A donor in a prolate valley and a magnetic field

The masses along x, y and z are 1, 1 and 10. In effective atomic units H = ½(p_x + A_x)² + ½(p_y + A_y)² + 0.05p_z² − 1/r, with A = 0.25(−y, x, 0) for a field B = 0.5. Enclose E, the second level with L_z = m = 0 and even parity under z → −z, in the 3D continuum.

Bounds are rounded outwards (lower ones down, upper ones up). Gaps and percentages come from the printed numbers.

Without the attraction the spectrum starts at E₀ = 0.25, the lowest Landau level.

Lowering every inverse mass to 0.1 and dropping the harmonic term leaves a Coulomb level with n = 2, so E ≥ −1/(2·0.1·2²) ≥ −1.2500.

To prove E ≥ ε, show that H − ε has at most one negative eigenvalue. For a share t of the kinetic energy, write H − ε = [t(p² + λ²)/2 − 1/r] + W. The bracket is diagonal in the Sturmians, which are Coulomb functions with the common exponent λ and ⟨1/r⟩ = 1. Its entries are tλn − 1, with n = radial nodes + ℓ + 1, so only the first few are negative. W is a sum of squares ‖Xψ‖². Projecting each Xψ on a few Sturmians can only lower it, and leaves a finite matrix (Bazley–Fox).

Take t = 0.1, λ = 3.8 and ε = −0.4971, so that W = 0.45|p_x − ip_y − 0.25i(x − iy)|² + 0.003125(x² + y²) + 0.0001 in this sector, where |X|² means X†X. Drop the last term, which is positive. Let c₁ to c₈ be ψ's coefficients on (nℓ) = 1s, 2s, 3s, 3d, 4s, 4d, 5s, 5d. The bracket is nonnegative on all others, and on these it gives
  −0.62c₁² − 0.24c₂² + 0.14c₃² + 0.14c₄² + 0.52c₅² + 0.52c₆² + 0.9c₇² + 0.9c₈².
Projected on n ≤ 3, the term in |p_x − ip_y − 0.25i(x − iy)|² adds
  0.9678(c₁ + 0.5408c₂ − 0.5926c₃ + 0.8618c₄ − 0.3845c₅ + 0.3661c₆ + 0.01368c₇ − 0.01145c₈)²
  + 0.9737(c₂ + 0.1455c₃ − 0.06009c₄ − 0.8660c₅ + 0.8265c₆ + 0.02944c₇ − 0.02463c₈)².
The term in x² + y² adds
  1.139e-4(c₁ − (3√2/2)c₂ + √3 c₃ − (√6/2)c₄ − (1/2)c₅ + (1/2)c₆)²
  + 2.848e-4(c₂ − √6 c₃ + (2√3/5)c₄ + (3√2/2)c₅ − (9√2/10)c₆ − (√10/5)c₇ + (√7/5)c₈)².
The sum has the diagonal 0.348, 1.02, 0.503, 0.863, 1.39, 1.32, 0.901, 0.901. Eliminating c₈ down to c₁ gives the pivots 0.901, 0.901, 1.31, 0.866, 0.799, 0.205, 0.039, −0.575. With only one negative pivot, E ≥ −0.4971.

Now every square is projected on n ≤ N + 1 and ℓ ≤ max ℓ + 1. The upper bound is Rayleigh–Ritz's on n ≤ N, with its own λ, and both are checked in interval arithmetic.
N | max ℓ | functions | λ | t | lower | upper | gap/binding | seconds, given λ
2 | 1 | 2 | 4 | 0.09 | −0.51 | 0.10 | 1.4 | 0.1
3 | 2 | 4 | 3.5 | 0.099 | −0.42 | −0.111 | 0.69 | 0.1
5 | 4 | 9 | 3 | 0.099 | −0.246 | −0.167 | 0.18 | 0.1
7 | 6 | 16 | 3 | 0.096 | −0.209 | −0.1874 | 0.048 | 0.1
10 | 9 | 30 | 4 | 0.054 | −0.1982 | −0.1933 | 0.011 | 0.1
14 | 13 | 56 | 6 | 0.024 | −0.19606 | −0.19537 | 0.0015 | 0.1
20 | 17 | 108 | 6 | 0.024 | −0.19567 | −0.195530 | 3.1e-4 | 0.2
28 | 21 | 198 | 8 | 0.013 | −0.195576 | −0.1955415 | 7.7e-5 | 0.3
40 | 27 | 378 | 12 | 0.0061 | −0.1955504 | −0.1955431 | 1.6e-5 | 0.6
55 | 35 | 684 | 15 | 0.0039 | −0.1955455 | −0.1955432 | 5.2e-6 | 3
λ and t are only roughly tuned in each row, so a row can do worse than an earlier bound. The binding energy obeys 0.4455432 ≤ E₀ − E ≤ 0.4455455, and relative gaps use its lower end. The earlier lower bounds fall short of the best upper one by 237% (heaviest mass) and 68% (the worked projection).

At N = 28 and ε = −0.195576, W = 0.4935|p_x − ip_y − 0.25i(x − iy)|² + 0.00040625(x² + y²) + 0.0435p_z² + 0.026326. Without the term in |p_x − ip_y − 0.25i(x − iy)|², the bound is −4.9; without x² + y², the bound is −0.1966; without p_z², the bound is −0.57.

Keeping only the lowest angular momenta, at N = 28 and the same λ, with t searched afresh:
max ℓ | its weight in ψ at N = 55 (uncertified) | lower | upper
0 | 0.6878 | −0.61 | 0.07
2 | 0.2130 | −0.34 | −0.119
4 | 0.0772 | −0.218 | −0.171
6 | 0.0176 | −0.1998 | −0.1890
8 | 0.0035 | −0.19639 | −0.1939

The best Ritz function's moments (uncertified) are ⟨1/r⟩ ≈ 0.699, ⟨x² + y²⟩ ≈ 2.47, ⟨z²⟩ ≈ 1.60, ⟨p_x² + p_y²⟩ ≈ 0.538 and ⟨p_z²⟩ ≈ 3.15.

Other levels, bounded the same way:
sector | level | lower | upper | level − E ≥ | ≤
m = 0, odd in z | 1 | −0.32968 | −0.32966 | −0.13414 | −0.13411
m = −1, even in z | 1 | −0.19484 | −0.19478 | 0.00070 | 0.00077
m = −1, odd in z | 1 | −0.08187 | −0.08186 | 0.11367 | 0.11369
m = 0, even in z | 1 | −0.89480 | −0.89478 | −0.69926 | −0.69923

Varying B:
B | E₀ | binding at least | at most
0.15 | 0.075 | 0.35853 | 0.35856
0.35 | 0.175 | 0.41397 | 0.41399
0.5 | 0.25 | 0.44554 | 0.44555
0.7 | 0.35 | 0.48023 | 0.48025